Extending a lower bound as orbitals are added: 6 electrons in 5 orbitals of the formamidinium ion with its C–N3 bond stretched to 1.55 Å

The formamidinium ion (CH₅N₂⁺, SMILES NC=[NH2+], with its heavy atoms numbered from the left), with its C–N3 bond stretched from 1.30 to 1.55 Å. Bond lengths in Å: N1–C 1.30. We keep 6 electrons in 5 localized RHF/cc-pVDZ orbitals, and freeze the other 18. Filled in the mean field: 1 = π(N1–C), 2 = σ(C–N3), 3 = p(N3). Empty: 4 = π*(N1–C), 5 = σ*(C–N3).

Let a_p and b_p remove an up and a down electron from orbital p, and E_pq = a_p†a_q + b_p†b_q. Then H = Σ h_pq E_pq + ½ Σ (pq|rs) (E_pq E_rs − δ_qr E_ps) is defined by these rounded integrals, with h_pq = h_qp and (pq|rs) = (qp|rs) = (rs|pq). Any others are set to zero. That can drop small repulsion integrals, apart from their mean field, which we add to h. With that and the rounding, this H is only a model of the active space. Energies are in millihartree.
h11 = −2391, h22 = −3343, h33 = −2707, h44 = −2322, h55 = −2533, h13 = −70, h14 = 143, h25 = 120, h34 = −58
(11|11) = 567, (11|22) = 307, (11|33) = 237, (11|44) = 442, (11|55) = 327, (22|22) = 707, (22|33) = 522, (22|44) = 446, (22|55) = 657, (33|33) = 590, (33|44) = 345, (33|55) = 513, (44|44) = 516, (44|55) = 470, (55|55) = 663
(12|12) = 5, (13|13) = 7, (14|14) = 108, (15|15) = 6, (23|23) = 46, (24|24) = 21, (25|25) = 174, (34|34) = 62, (35|35) = 26, (45|45) = 31
(11|13) = −9, (11|14) = 90, (11|25) = 63, (11|34) = −58, (22|13) = 17, (22|14) = −78, (22|25) = −31, (22|34) = 22, (33|13) = −4, (33|14) = −48, (33|25) = −116, (33|34) = 99, (44|13) = 18, (44|14) = −43, (44|25) = 80, (44|34) = −53, (55|13) = 16, (55|14) = −81, (55|25) = −21, (55|34) = 21
(12|15) = 5, (12|23) = 7, (12|24) = −9, (12|35) = 3, (12|45) = −10, (13|14) = −24, (13|25) = 18, (13|34) = −11, (14|25) = −24, (14|34) = 6, (15|23) = 8, (15|24) = −9, (15|35) = 2, (15|45) = −12, (23|24) = −8, (23|35) = −21, (23|45) = −26, (24|35) = −13, (24|45) = 19, (25|34) = −80

We have numbered the empty orbitals roughly in order of falling occupation, from a preliminary diagonalization of the whole active space. We begin with orbitals 1 to 4, dropping every term of H that has another, and then bring back orbital 5. H, E₀, the operators and the sums over orbitals always refer to the orbitals kept so far.

E₀ is the lowest energy of this finite-basis H for 6 electrons with total spin 0. ⟨H⟩ is linear in the moments γ_pq = ⟨E_pq⟩ and Γ(pq|rs) = ⟨E_pq E_rs⟩ − δ_qr γ_ps, the spin-free one- and two-electron reduced density matrices (RDMs). As H is real, we can take the state to be real, with γ_pq = γ_qp and Γ(pq|rs) = Γ(rs|pq) = Γ(qp|sr). Minimizing ⟨H⟩ over all values of the moments that meet a chosen set of necessary conditions is a semidefinite program, and gives a lower bound (the variational 2-RDM method, or bootstrap).

Our operators are the excitations E_pq, the triplet excitations M_pq = √6 b_p†a_q, the singlet pairs S_pq = b_q a_p + b_p a_q, the triplet pairs T_pq = √6 a_q a_p, the hole pairs S† and T†, and c_p = √2 a_p and c†. The square roots only clear fractions. Averaging a state over all directions of its spin leaves γ and Γ unchanged, so we always do so, for trial states too. Then γ and Γ determine the averages of our operators' products. Normal ordering gives
⟨E_pq†E_rs⟩ = δ_pr γ_qs + Γ(qp|rs)
⟨M_pq†M_rs⟩ = 3δ_pr γ_qs − Γ(qp|rs) − 2Γ(qs|rp)
⟨S_pq†S_rs⟩ = Γ(pr|qs) + Γ(ps|qr)
⟨T_pq†T_rs⟩ = Γ(pr|qs) − Γ(ps|qr)
For holes, add 2δ_pq w_rs + 2δ_rs w_pq − δ_ps w_rq − δ_rq w_ps to each Γ(pq|rs), where w = δ − γ.

The N-representability conditions that we impose are:
- Sum rules, two for the number of electrons and one for the total spin: Σ γ_pp = 6, Σ_r Γ(pq|rr) = 5γ_pq and Σ_r Γ(pr|rq) = −γ_pq.
- Box bounds: 0 ≤ γ_pp ≤ 2, 0 ≤ Γ(pp|qq) ≤ 4, and any other γ is within ±1 and Γ within ±2.
- ⟨A†A⟩ ≥ 0 for each single operator A above.
- The square O†O has ⟨O†O⟩ ≥ 0 for every real combination O of the operators in a chosen basis, so that their moment matrix ⟨A†B⟩ is positive semidefinite. It has a block for each type of operator, and the constant 1 counts as type E. Complete blocks give the P (S, T), Q (S†, T†) and G (E, M) conditions. With only two holes, as at the start, Q alone would already be exact.

This H is small enough to diagonalize, so we do that first. To make a trial state, we take the main kets of the exact lowest state, and optimize and round their amplitudes. This trial state, which we don't normalize, gives an upper bound. In its kets, pq creates the singlet pair a_p†b_q† + a_q†b_p†, and pp creates a_p†b_p†.
ψ = 50|11 22 33⟩ − 6|22 33 44⟩ − 3|11 22 44⟩ − 2|14 22 33⟩
Its energy is U ≈ −10886.722, and its correlation energy, counted from its first ket, is 16.7. The orbitals hold 1.97, 2.00, 1.99 and 0.04 electrons. By the gap we mean U minus the lower bound, and by a gain or loss a rise or fall of the lower bound. We also solve with complete blocks beforehand, and use that bound and E₀ to judge our progress and decide when to stop.

We start with the operators that act only within orbitals {1, 4} or {2, 3}:
Complete blocks: c, c†
Block E: 1, E11, E14, E22, E23, E32, E33, E41, E44
Block M: M11, M14, M22, M23, M32, M33, M41, M44
Block S: all but S12, S13, S24 and S34
Block S†: all but S12†, S13†, S24† and S34†
Block T: T14, T23
Block T†: T14†, T23†
The bound is then −12303.

At each step we look for single operators or small groups that would rule out the current minimizer, and shortlist them, mainly by cheap estimates that use ψ. We try each candidate by solving again, and keep the one that raises the bound most per operator. Those that we show or work through are picked afterwards: the winner, and a sample that favours large gains and violations. Choices are made before rounding, and ties or very near ties are broken arbitrarily. Gains, losses and computed bounds follow from the rounded gaps, so a very small gain or loss shows as zero. Moments, matrix entries, weights and other diagnostics are each rounded from unrounded values, so they can disagree in the last digits, or show as zero when small. Numbers are computed in floating point unless they are called proved. Proved bounds are rounded outwards, and the windows between them come from the printed numbers, as do percentages. By the minimizer we mean the optimal moments, taken near their analytic centre if they aren't unique.

In tables, O combines the new operators, and perhaps some already in the basis, so that its square has a negative average at the minimizer.

Steps 1 to 4, showing only what we keep:
step | gap | add | O | ⟨O†O⟩ | in ψ | gain
1 | 1416 | E34 | E14 + E34 | −4.0 | 0.04 | 1038
2 | 378 | M13 | M11 + M13 | −12 | 0.1 | 264
3 | 114.0 | S34† | S22† − 0.9 S34† | −6.6 | 0 | 83.6
4 | 30.4 | S13† | S13† + S22† | −8.0 | 0 | 29.5

With 4 operators added, the gap is 0.881. We stop here, and accept this gap against the 0.398 that complete blocks would leave. We try removing each operator in turn, and drop 26 that add little. We keep these, with a gap of 0.881:
Block E: 1, E11, E14, E33, E34, E41, E44
Block M: M11, M13, M14, M33, M44
Block S†: all but S12†, S23† and S24†

The sum-of-squares certificate for the conditions that we chose, rounded to rational numbers and verified in exact arithmetic, proves E₀ ≥ −10887.604.

With the trial state, we have proved −10887.604 ≤ E₀ ≤ −10886.722, a window of 0.882, or 5.3% of ψ's correlation energy. Our earlier diagonalization gave E₀ ≈ −10887.120, so the lower bound is off by 0.484 and the upper by 0.398.

Now bring back orbital 5, σ*(C–N3). That can lower E₀, so the last lower bound need not hold.

As before, we first diagonalize H, solve with complete blocks, and make a trial state:
ψ = 200|11 22 33⟩ − 23|22 33 44⟩ − 19|11 33 55⟩ − 13|11 22 44⟩ − 11|11 22 34⟩ + 9|11 25 34⟩ − 4|11 22 55⟩ − 4|14 22 33⟩ − 3|11 23 45⟩ + 3|11 25 44⟩ − 2|11 33 44⟩ + 2|11 44 55⟩ − 2|12 33 45⟩ + 2|33 44 55⟩ + |13 25 44⟩
Its energy is U ≈ −10920.735, and its correlation energy, counted from its first ket, is 51. The orbitals hold 1.97, 1.97, 1.97, 0.05 and 0.03 electrons, each rounded separately.

With the basis that we have, the bound is −14550.

The dual solution is a certificate: it writes ⟨H⟩ as the bound plus nonnegative terms, such as weighted squares. A term's slack is its value in ψ, so the slacks add up to the gap and show where the bound, or ψ, falls short. In a tight certificate, an operator's square can therefore have a large weight only if the operator nearly annihilates ψ. A certificate's split into squares isn't unique, so squares that we quote in different places can come from different splits.

No operator in the basis acts on the new orbital yet. So for as long as box bounds account for over 30% of the gap, we try whole classes of operators that do, and keep the class that gains most per operator if it closes at least a fifth of the gap. The gap is 3629.
Terms with most slack, taking at most one from each block: 207(2 + Γ(25|44)) has 411; 185(2 − Γ(25|33)) has 372; 173(2 + Γ(11|25)) has 342.
The off-diagonal moments that lower the minimizer's energy most, relative to ψ, are Γ(25|33) = 2 (−0.01 in ψ; coefficient −232 in ⟨H⟩, counting every term with this moment), Γ(25|43) = 2 (−0.03 in ψ; coefficient −160 in ⟨H⟩), Γ(25|44) = −2 (−0.01 in ψ; coefficient 160 in ⟨H⟩) and Γ(25|25) = −2 (−0.18 in ψ; coefficient 174 in ⟨H⟩).
add | gain
E15, E25, E35, E45 | 1712
E15, E25, E35, E45, E51, E52, E53, E54, E55 | 2516
E51, E52, E53, E54 | 1356
M15, M25, M35, M45 | 368
M15, M25, M35, M45, M51, M52, M53, M54, M55 | 1190
M51, M52, M53, M54 | 351
S15, S25, S35, S45, S55 | 32
S15†, S25†, S35†, S45†, S55† | 930
T15, T25, T35, T45 | 8
T15†, T25†, T35†, T45† | 7
We keep E15, E25, E35 and E45.

The gap is 1917.
Terms with most slack: 174(2 + Γ(25|25)) has 316; 160(2 − Γ(25|34)) has 288; 52(2 − Γ(23|54)) has 104.
Off the diagonal, the energy is lowered most by Γ(25|25) = −2 (−0.18 in ψ; coefficient 174 in ⟨H⟩), Γ(14|55) = 1.94 (0.00 in ψ; coefficient −162 in ⟨H⟩) and Γ(25|34) = 2 (0.20 in ψ; coefficient −160 in ⟨H⟩).
add | gain
E51, E52, E53, E54 | 749
E51, E52, E53, E54, E55 | 804
M15, M25, M35, M45 | 238
M15, M25, M35, M45, M51, M52, M53, M54, M55 | 841
M51, M52, M53, M54 | 219
S15, S25, S35, S45, S55 | 59
S15†, S25†, S35†, S45†, S55† | 887
T15, T25, T35, T45 | 19
T15†, T25†, T35†, T45† | 14
We keep E51, E52, E53 and E54.

The gap is 1168.
Terms with most slack: 52(2 − Γ(23|54)) has 104; 52(2 − Γ(23|35)) has 104.
Off the diagonal, the energy is lowered most by Γ(14|55) = 1.91 (0.00 in ψ; coefficient −162 in ⟨H⟩), Γ(22|25) = 1.98 (−0.01 in ψ; coefficient −62 in ⟨H⟩), Γ(25|34) = 0.87 (0.20 in ψ; coefficient −160 in ⟨H⟩) and Γ(23|54) = 2 (0.00 in ψ; coefficient −52 in ⟨H⟩).
add | gain
E55 | 55
M15, M25, M35, M45 | 235
M15, M25, M35, M45, M51, M52, M53, M54, M55 | 357
M51, M52, M53, M54 | 152
S15, S25, S35, S45, S55 | 59
S15†, S25†, S35†, S45†, S55† | 438
T15, T25, T35, T45 | 19
T15†, T25†, T35†, T45† | 13
We keep S15†, S25†, S35†, S45† and S55†.

The gap is 730.
Terms with most slack: 52(2 − Γ(23|35)) has 104; 52(2 − Γ(23|45)) has 103; 36(2 + Γ(13|52)) has 72.
Off the diagonal, the energy is lowered most by Γ(25|34) = 0.92 (0.20 in ψ; coefficient −160 in ⟨H⟩), Γ(23|54) = 2 (0.00 in ψ; coefficient −52 in ⟨H⟩), Γ(23|45) = 2 (0.02 in ψ; coefficient −52 in ⟨H⟩) and Γ(23|35) = 2 (0.01 in ψ; coefficient −42 in ⟨H⟩).
add | gain
E55 | 3
M15, M25, M35, M45 | 219
M15, M25, M35, M45, M51, M52, M53, M54, M55 | 301
M51, M52, M53, M54 | 145
S15, S25, S35, S45, S55 | 3
T15, T25, T35, T45 | 2
T15†, T25†, T35†, T45† | 0
We keep M15, M25, M35 and M45.

We try the classes once more, but the one that gains most per operator would close less than a fifth of the gap, so we leave it out.

Step 1. The gap is 511. We try 37 candidates, and show 11.
Terms with most slack: 52(2 − Γ(23|45)) has 103; 36(2 + Γ(13|25)) has 72; 33(2 + Γ(13|52)) has 66.
(a) The minimizer has Γ(15|32) = −2 (0.00 in ψ; coefficient 16 in ⟨H⟩), γ33 = 1.75, γ55 = 0.03, Γ(15|51) = −0.03 and Γ(23|32) = −1.73. For O = E15 + E23,
⟨O†O⟩ = [γ55 + Γ(15|51)] + [γ33 + Γ(23|32)] + 2Γ(15|32) = 0.00 + 0.02 − 4.00 = −3.98, against 0.03 in ψ.
Adding E23 would constrain Γ(23|45), Γ(23|54), Γ(15|23) and Γ(15|32), whose box-bound terms have slack 103 + 52 + 32 + 20 = 207. It gains 203.
(b) The minimizer has Γ(13|25) = −2 (0.00 in ψ; coefficient 36 in ⟨H⟩), Γ(15|23) = −2 (0.00 in ψ; coefficient 16 in ⟨H⟩), γ22 = 1.97, Γ(11|55) = 0.05 and Γ(22|33) = 3.45. For O = M15 − 0.9 M32,
⟨O†O⟩ = [3γ55 − 2Γ(11|55) − Γ(15|51)] + 0.81[3γ22 − 2Γ(22|33) − Γ(23|32)] + 1.8[2Γ(13|25) + Γ(15|23)] = 0.02 + 0.60 − 10.80 = −10.18, against 0.1 in ψ.
Adding M32 would constrain Γ(23|45), Γ(13|25) and Γ(15|23), whose box-bound terms have slack 103 + 72 + 32 = 207. It gains 171.
Gains from other candidates: E32 → 199; E43 → 53; M21 → 23; M31 → 47; M42 → 99; S12† → 99; S23† → 141; S24† → 95; T24† and T35† → 97.
We keep E23, which moves an electron from p(N3) to σ(C–N3). Since E23 puts an electron into the nearly full σ(C–N3), it nearly annihilates ψ, and its square averages to only 0.029 there. The new certificate has E23 in the square of E23 − 0.24 E54 − 0.23 E35 − 0.12 E45 + …, with weight 109, and its cross terms with E23 supply all of the coefficient −52 of Γ(23|45) in ⟨H⟩.

Step 2. The gap is 308. We try 35 candidates, and show 7.
Slack in each block or other part of the certificate, leaving out any that rounds to zero: box bounds 231, single operators 1, E 60, M 7, S† 9.
Terms with most slack: 36(2 + Γ(13|25)) has 72; 33(2 + Γ(13|52)) has 66; 26(2 − Γ(24|35)) has 53.
Off the diagonal, the energy is lowered most by Γ(25|34) = 0.94 (0.20 in ψ; coefficient −160 in ⟨H⟩), Γ(13|52) = −2 (0.00 in ψ; coefficient 36 in ⟨H⟩), Γ(13|25) = −2 (0.00 in ψ; coefficient 36 in ⟨H⟩) and Γ(24|35) = 2 (−0.06 in ψ; coefficient −26 in ⟨H⟩).
add | O | ⟨O†O⟩ | in ψ | gain
E13 | E13 + E25 | −3.9 | 0.07 | 138
E31 | E25 + E31 | −3.7 | 0.07 | 138
E42 | E42 − 0.9 E15 − 0.9 E35 | −5.5 | 2.0 | 85
M32 | M15 − 0.9 M32 | −6.8 | 0.05 | 71
M43 | M25 + 0.6 M43 | −4.3 | 2.0 | 61
S23† | S23† − 0.7 S45† | −3.3 | 0.76 | 142
T14†, T25† | T14† − T25† | −8.0 | <0.01 | 4
We keep S23†, which puts a singlet pair into σ(C–N3) and p(N3). To see why S23† and S45† go together, note that S23†|11 25 34⟩ = S45†|11 22 33⟩ and S23†|11 23 45⟩ = −2 S45†|11 22 33⟩. In ψ, |11 25 34⟩, |11 23 45⟩ and |11 22 33⟩ have amplitudes 9, −3 and 200, so they cancel in S23† − 0.075 S45†. Its square averages to 0.00076 in ψ, against 0.011 for S23† alone. The new certificate has S23† in the square of S23† − 0.22 S35† + 0.22 S15† − 0.09 S45†, with weight 150, and its cross terms with S23† supply all of the coefficient −26 of Γ(24|35) in ⟨H⟩.

Step 3. The gap is 166.1. We try 34 candidates, and show 10.
Slack by part: box bounds 112, single operators 1, E 40, M 4, S† 9.
(a) The minimizer has Γ(13|25) = −2 (0.00 in ψ; coefficient 36 in ⟨H⟩). For A = T12† and B = T35†,
⟨A†A⟩ = 6 − 3γ11 − 3γ22 + Γ(11|22) − Γ(12|21) = 0.02
⟨A†B⟩ = Γ(13|25) − Γ(15|23) = −1.81, ⟨B†B⟩ = 6 − 3γ33 − 3γ55 + Γ(33|55) − Γ(35|53) = 0.48
So O = A + 0.9B has ⟨O†O⟩ = −2.8, against 0.05 in ψ.
Adding T12† and T35† would constrain Γ(13|25), whose box-bound term has slack 72. They gain 55.7.
(b) The minimizer has Γ(13|25) = −2 (0.00 in ψ; coefficient 36 in ⟨H⟩) and Γ(15|24) = 2 (0.02 in ψ; coefficient −18 in ⟨H⟩). For A = S12, B = S35 and C = S45,
⟨A†A⟩ = Γ(11|22) + Γ(12|21) = 1.93
⟨A†B⟩ = Γ(13|25) + Γ(15|23) = −2.19, ⟨B†B⟩ = Γ(33|55) + Γ(35|53) = 0.00
⟨A†C⟩ = Γ(14|25) + Γ(15|24) = 2.11, ⟨B†C⟩ = Γ(34|55) + Γ(35|54) = 0.00, ⟨C†C⟩ = Γ(44|55) + Γ(45|54) = 0.06
So O = A + B − 0.9C has ⟨O†O⟩ = −6.2, against 1.9 in ψ.
Adding S12, S35 and S45 would constrain Γ(13|25) and Γ(15|24), whose box-bound terms have slack 72 + 36 = 108. They gain 97.0.
(c) The minimizer has Γ(13|25) = −2 (0.00 in ψ; coefficient 36 in ⟨H⟩). For A = S12† and B = S35†,
⟨A†A⟩ = 2 − γ11 − γ22 + Γ(11|22) + Γ(12|21) = 0
⟨A†B⟩ = Γ(13|25) + Γ(15|23) = −2.19, ⟨B†B⟩ = 2 − γ33 − γ55 + Γ(33|55) + Γ(35|53) = 0.14
So O = A + B has ⟨O†O⟩ = −4.2, against 0.02 in ψ.
Adding S12† would constrain Γ(13|25) and Γ(15|24), whose box-bound terms have slack 72 + 36 = 108. It gains 107.9.
Gains from other candidates: E31 → 73.6; E32 → 2.1; M21 → 4.2; M31 → 55.5; M32 → 72.3; M42 → 28.6; T14† and T25† → 4.0.
We keep S12†, which puts a singlet pair into π(N1–C) and σ(C–N3). Since S12† puts an electron into the nearly full π(N1–C), it nearly annihilates ψ, and its square averages to only 0.0010 there. The new certificate has S12† in the square of S12† + 0.13 S35† − 0.08 S15† − 0.07 S45† + …, with weight 137, and its cross terms with S12† supply all of the coefficient 36 of Γ(13|25) in ⟨H⟩.

If a square averages to −v at the minimizer, forcing it up to zero should raise the bound by about kv²/2, where k is its stiffness. A new operator often gains more than that, since it allows other squares too. One extra solve gives the stiffness of every square: 1/k = gᵀ(∇²Φ)⁻¹g, where g is the gradient of that average with respect to the independent moments, and Φ = −μ Σ log det is the interior-point solver's barrier, summed over the blocks and scalar inequalities, at the central path's point with μ = gap/200. These estimates can be a poor guide, so we leave them out at steps where box bounds account for much of the gap, and out of a step's table, or its set of worked examples, if that has an estimate far above the gap.

Step 4. The gap is 58.2. We try 33 candidates, and show 10.
Slack by part: box bounds 4, single operators 2, E 39, M 4, S† 9.
add | lowest eigenvector of the enlarged matrix | eigenvalue −v | eigenvector's square in ψ | k | kv²/2 | gain
E12 | 0.7 E12 − 0.7 E54 − 0.04 E45 + … | −1.9 | 0.04 | 8.0 | 14 | 5.2
E13 | 0.7 E13 − 0.4 E34 + 0.4 E25 + 0.3 E52 + … | −0.10 | 0.11 | 340 | 1.7 | 3.3
E24 | 0.7 E24 + 0.7 E15 + 0.1 E53 + 0.05 E45 + … | −2.1 | 0.02 | 8.3 | 18 | 14.6
E32 | 0.8 E15 − 0.5 E32 + 0.2 E45 − 0.1 E35 + … | −0.14 | 0.003 | 190 | 1.9 | 2.8
E43 | 0.9 E25 − 0.3 E43 + 0.1 E44 − 0.1 E34 + … | −0.27 | 0.12 | 450 | 16 | 33.8
M22 | 0.7 M22 + 0.5 M14 − 0.3 M44 + 0.3 M25 + … | −0.041 | 0.051 | 210 | 0.2 | 0.5
M24 | 0.7 M24 + 0.7 M15 − 0.1 M45 + … | −2.0 | 0.01 | 8.2 | 16 | 7.2
S11, S25, S44 | 0.7 S25 + 0.7 S44 + 0.07 S11 | −0.20 | 0.023 | 160 | 3.2 | 2.8
T14, T25 | 0.7 T25 − 0.7 T14 | −3.7 | 0.04 | 2.0 | 14 | 3.9
T14†, T25† | 0.7 T14† − 0.7 T25† | −4.0 | <0.01 | 2.0 | 16 | 4.0
We keep E43, which moves an electron from p(N3) to π*(N1–C). Note that E25|11 25 34⟩ = 2 E43|11 22 33⟩ and E25|11 23 45⟩ = −E43|11 22 33⟩. In ψ, |11 25 34⟩, |11 23 45⟩ and |11 22 33⟩ have amplitudes 9, −3 and 200, so they cancel in E25 − 0.1 E43. Its square averages to 0.020 in ψ, against 0.040 for E25 alone. The new certificate has E43 in the square of E25 + 0.41 E44 − 0.13 E43 − 0.7 + …, with weight 311, and its cross terms with E43 supply −82 of the coefficient −160 of Γ(25|34) in ⟨H⟩.

Step 5. The gap is 24.37. We try 31 candidates, and show 6.
Terms with most slack: the square of S25† + 0.42 S22† + 0.39 S11† + 0.39 S33† + … with weight 56 has 5; 2.0(2 + Γ(15|42)) has 4.0; the square of E23 − 0.79 E35 − 0.29 E54 − 0.14 E45 + … with weight 81 has 3.8.
add | eigenvector | −v | in ψ | k | kv²/2 | gain
E13 | 0.7 E13 + 0.7 E25 + 0.2 E52 − 0.2 E34 + … | −0.11 | 0.034 | 450 | 2.7 | 4.08
E24 | 0.7 E24 + 0.7 E15 + 0.08 E45 + … | −2.0 | <0.01 | 18 | 36 | 9.81
E31 | 0.7 E25 + 0.7 E31 + 0.1 E52 − 0.08 E43 + … | −0.24 | 0.014 | 150 | 4.3 | 3.39
M24 | 0.7 M24 + 0.7 M15 − 0.2 M45 + … | −2.0 | 0.02 | 18 | 36 | 8.99
T14, T25 | 0.7 T25 − 0.7 T14 | −3.9 | 0.04 | 4.4 | 33 | 3.97
T15†, T23† | 0.8 T23† − 0.6 T15† | −0.10 | 0.043 | 160 | 0.80 | 0.85
We keep E24, which moves an electron from π*(N1–C) to σ(C–N3). Note that E24|11 25 34⟩ = −E53|11 22 33⟩ and E24|11 23 45⟩ = −E53|11 22 33⟩. In ψ, |11 25 34⟩, |11 23 45⟩ and |11 22 33⟩ have amplitudes 9, −3 and 200, so they cancel in E24 + 0.03 E53. Its square averages to 0.0014 in ψ, against 0.0030 for E24 alone. The new certificate has E24 in the square of E24 + 0.79 E45 − 0.35 E35 + 0.03 E53 + …, with weight 24, and its cross terms with E24 supply all of the coefficient 38 of Γ(24|54) in ⟨H⟩.

Steps 6 to 14, showing only what we keep:
step | gap | add | O | ⟨O†O⟩ | in ψ | gain
6 | 14.56 | E13 | E13 + 0.9 E25 + 0.2 E52 | −0.20 | 0.075 | 4.57
7 | 9.99 | E32 | E15 − E32 | −0.18 | 0.023 | 1.58
8 | 8.41 | S24† | S24† − 0.7 S15† | −0.033 | 0.026 | 1.07
9 | 7.34 | E42 | E32 − 0.9 E45 − 0.1 E42 | −0.014 | 0.0067 | 0.86
10 | 6.48 | E12 | E12 + E32 − 0.9 E45 − 0.1 E42 | −0.042 | 0.022 | 0.70
11 | 5.78 | M52 | M25 − 0.1 M52 | −0.011 | 0.0025 | 0.53
12 | 5.25 | M41 | M14 − M25 − 0.14 M41 + 0.1 M52 | −0.041 | 0.0047 | 0.33
13 | 4.92 | M43 | M25 − 0.1 M52 + 0.04 M43 | −0.0049 | 0.0049 | 0.37
14 | 4.55 | M34 | M34 − 0.1 M43 + 0.03 M52 | −0.0073 | 0.011 | 0.25

With 31 operators added, the gap is 4.30. We stop here to keep the program small. We try removing each operator in turn, and drop M13, M15, M35, M45 and S15†, which add little. The gap is then 4.35.

The sum-of-squares certificate for the conditions that we chose, rounded to rational numbers and verified in exact arithmetic, proves E₀ ≥ −10925.10. These are some of its main squares:
weight | operator | slack
439 | E25 + 0.3 E44 + 0.27 E11 − 0.5 + … | 0.67
129 | E44 + 0.95 E11 + 0.73 E33 − 3.38 + … | 0.35
103 | S11† + 0.13 S44† − 0.06 S34† − 0.04 S13† + … | 0.11
68 | M14 − 0.4 M11 − 0.18 M34 − 0.15 M44 + … | 0.11
66 | M25 + 0.24 M11 + 0.18 M44 − 0.18 M34 + … | 0.13
The sum E11 + E33 + E44 counts the electrons in π(N1–C), p(N3) and π*(N1–C) together, and that number fluctuates much less than its parts: its variance is 0.0019 in ψ, against 0.085 for E44 alone.

With the trial state, we have proved −10925.10 ≤ E₀ ≤ −10920.73, a window of 4.37, or 8.6% of ψ's correlation energy. Our earlier diagonalization gave E₀ ≈ −10921.13, so the lower bound is off by 3.97 and the upper by 0.40.

Here is a summary, with the gaps that complete blocks would leave, alone and with the T1 and T2 conditions (⟨O†O + OO†⟩ ≥ 0 for every cubic O):
orbitals | operators kept | gap | with P, Q and G | with T1 and T2 too
4 | 19 | 0.881 | 0.398 | 0.398
5 | 45 | 4.35 | 1.971 | 0.493